21 free fermions in a floor plan of five rectangles

A · · ·
B C D E

The lettered columns are 1, 3, 2 and 2 wide, and the rows, from the top, 3 and 2 high. Spinless fermions fill the lowest 21 levels λₙ of the continuum −∇² in their union, which has hard walls. Bound each level and the total energy. Which particle numbers close a shell?

Bounds, including those on the gaps between levels, are rounded outwards (lower ones down, upper ones up). Gaps and percentages come from the printed bounds.

With area 19, the Li–Yau bound on the sum is 2π×21²/19 ≥ 145.8. Cutting the region into rectangles, and freeing each side that isn't entirely wall, lowers every level. A rectangle's levels are π² times the sum of (half-waves/length)² along x and y:

piece | size | hard on | levels/π²
A | 1×3 | left, right, top | 1 + (1/6)² = 37/36; 1 + (1/2)² = 5/4; 1 + (5/6)² = 61/36; too high: 1 + (7/6)² = 85/36
B | 1×2 | left, bottom | (1/2)² + (1/4)² = 5/16; (1/2)² + (3/4)² = 13/16; (1/2)² + (5/4)² = 29/16; too high: (3/2)² + (1/4)² = 37/16
CDE | 7×2 | right, bottom, top | (1/14)² + (1/2)² = 25/98; (3/14)² + (1/2)² = 29/98; (5/14)² + (1/2)² = 37/98; (1/2)² + (1/2)² = 1/2; (9/14)² + (1/2)² = 65/98; (11/14)² + (1/2)² = 85/98; (1/14)² + 1 = 197/196; (3/14)² + 1 = 205/196; (13/14)² + (1/2)² = 109/98; (5/14)² + 1 = 221/196; (1/2)² + 1 = 5/4; (15/14)² + (1/2)² = 137/98; (9/14)² + 1 = 277/196; (11/14)² + 1 = 317/196; (17/14)² + (1/2)² = 169/98; too high: (13/14)² + 1 = 365/196

Hard partitions raise every level:

piece | size | levels/π²
A | 1×3 | 1 + (1/3)² = 10/9; 1 + (2/3)² = 13/9; 1 + 1 = 2; too high: 1 + (4/3)² = 25/9
BCDE | 8×2 | (1/8)² + (1/2)² = 17/64; (1/4)² + (1/2)² = 5/16; (3/8)² + (1/2)² = 25/64; (1/2)² + (1/2)² = 1/2; (5/8)² + (1/2)² = 41/64; (3/4)² + (1/2)² = 13/16; (1/8)² + 1 = 65/64; (7/8)² + (1/2)² = 65/64; (1/4)² + 1 = 17/16; (3/8)² + 1 = 73/64; (1/2)² + 1 = 5/4; 1 + (1/2)² = 5/4; (5/8)² + 1 = 89/64; (9/8)² + (1/2)² = 97/64; (3/4)² + 1 = 25/16; (7/8)² + 1 = 113/64; (5/4)² + (1/2)² = 29/16; 1 + 1 = 2; too high: (11/8)² + (1/2)² = 137/64

Crouzeix–Raviart levels μₙ on triangles of diameter at most h give 1/λₙ ≤ 1/μₙ + (0.1893h)² (Liu). This proves λ₂₇ ≥ 23.3, which lets the Lehmann–Goerisch method turn 26 piecewise polynomial Ritz functions into lower bounds. Level by level, there are four lower bounds and two upper ones:

n | ≥ cut | ≥ enclosing 8×5 box | ≥ Liu | ≥ Lehmann | ≤ Ritz | ≤ partitioned
1 | 2.51 | 0.54 | 2.60 | 2.61659 | 2.61660 | 2.63
2 | 2.92 | 1.01 | 3.05 | 3.06540 | 3.06542 | 3.09
3 | 3.08 | 1.73 | 3.79 | 3.81676 | 3.81677 | 3.86
4 | 3.72 | 1.78 | 4.84 | 4.87345 | 4.87346 | 4.94
5 | 4.93 | 2.19 | 6.19 | 6.23537 | 6.23539 | 6.33
6 | 6.54 | 2.86 | 7.82 | 7.89036 | 7.89038 | 8.02
7 | 8.01 | 2.96 | 9.48 | 9.59537 | 9.59542 | 10.03
8 | 8.56 | 3.70 | 9.92 | 10.02256 | 10.02260 | 10.03
9 | 9.91 | 4.04 | 10.16 | 10.27356 | 10.27360 | 10.49
10 | 10.14 | 4.16 | 10.54 | 10.65777 | 10.65781 | 10.97
11 | 10.32 | 4.25 | 11.00 | 11.12852 | 11.12857 | 11.26
12 | 10.97 | 4.94 | 11.71 | 11.84783 | 11.84789 | 12.34
13 | 11.12 | 5.43 | 12.18 | 12.33132 | 12.33138 | 12.34
14 | 12.33 | 5.94 | 12.82 | 12.99199 | 12.99205 | 13.73
15 | 12.33 | 6.02 | 13.70 | 13.88369 | 13.88382 | 14.26
16 | 13.79 | 6.47 | 14.68 | 14.89539 | 14.89553 | 14.96
17 | 13.94 | 6.93 | 14.95 | 15.18090 | 15.18106 | 15.43
18 | 15.96 | 7.13 | 16.44 | 16.70402 | 16.70449 | 17.43
19 | 16.72 | 7.40 | 17.48 | 17.78979 | 17.79048 | 17.89
20 | 17.02 | 7.70 | 17.83 | 18.13774 | 18.13864 | 19.74
21 | 17.88 | 7.95 | 19.37 | 19.73786 | 19.73947 | 19.74

Below, bracketing sums the cut and partitioned columns, and the finer Liu row and the last row sum theirs. The other rows are separate runs. Rows with a polynomial degree use Lehmann–Goerisch and Ritz, on meshes that are plain or graded towards the re-entrant corners. Liu's totals are compared with the last upper bound.

method | size | total ≥ | total ≤ | gap/upper | time
bracketing | 3 and 2 pieces | 212 | 240 | 12% | –
Liu, h = 0.56 | 450 edges | 193.4 | – | 17% | 70 ms
Liu, h = 0.14 | 7560 edges | 230.5 | – | 1.4% | 1.2 s
degree 2 | 131 functions | no bound, as Ritz value 26 is 27.07 | 248.8 | – | 7 ms
degree 3 | 316 functions | no bound, as Ritz value 26 is 23.45 | 234.7 | – | 20 ms
degree 3, graded | 436 functions | no bound, as Ritz value 26 is 23.44 | 234.5 | – | 20 ms
degree 5, graded | 1606 functions | 233.6762 | 233.6809 | 0.0020% | 0.1 s

With λ₂₂ ≥ 21.07753, the lower bounds' mean spacing is 0.879. The widest proved gaps follow six particles (at least 1.70, or 1.9 spacings), five particles (at least 1.65, or 1.9 spacings) and 20 particles (at least 1.59, or 1.8 spacings). Even the narrowest, after eight particles, is at least 0.25, so all 21 levels are simple.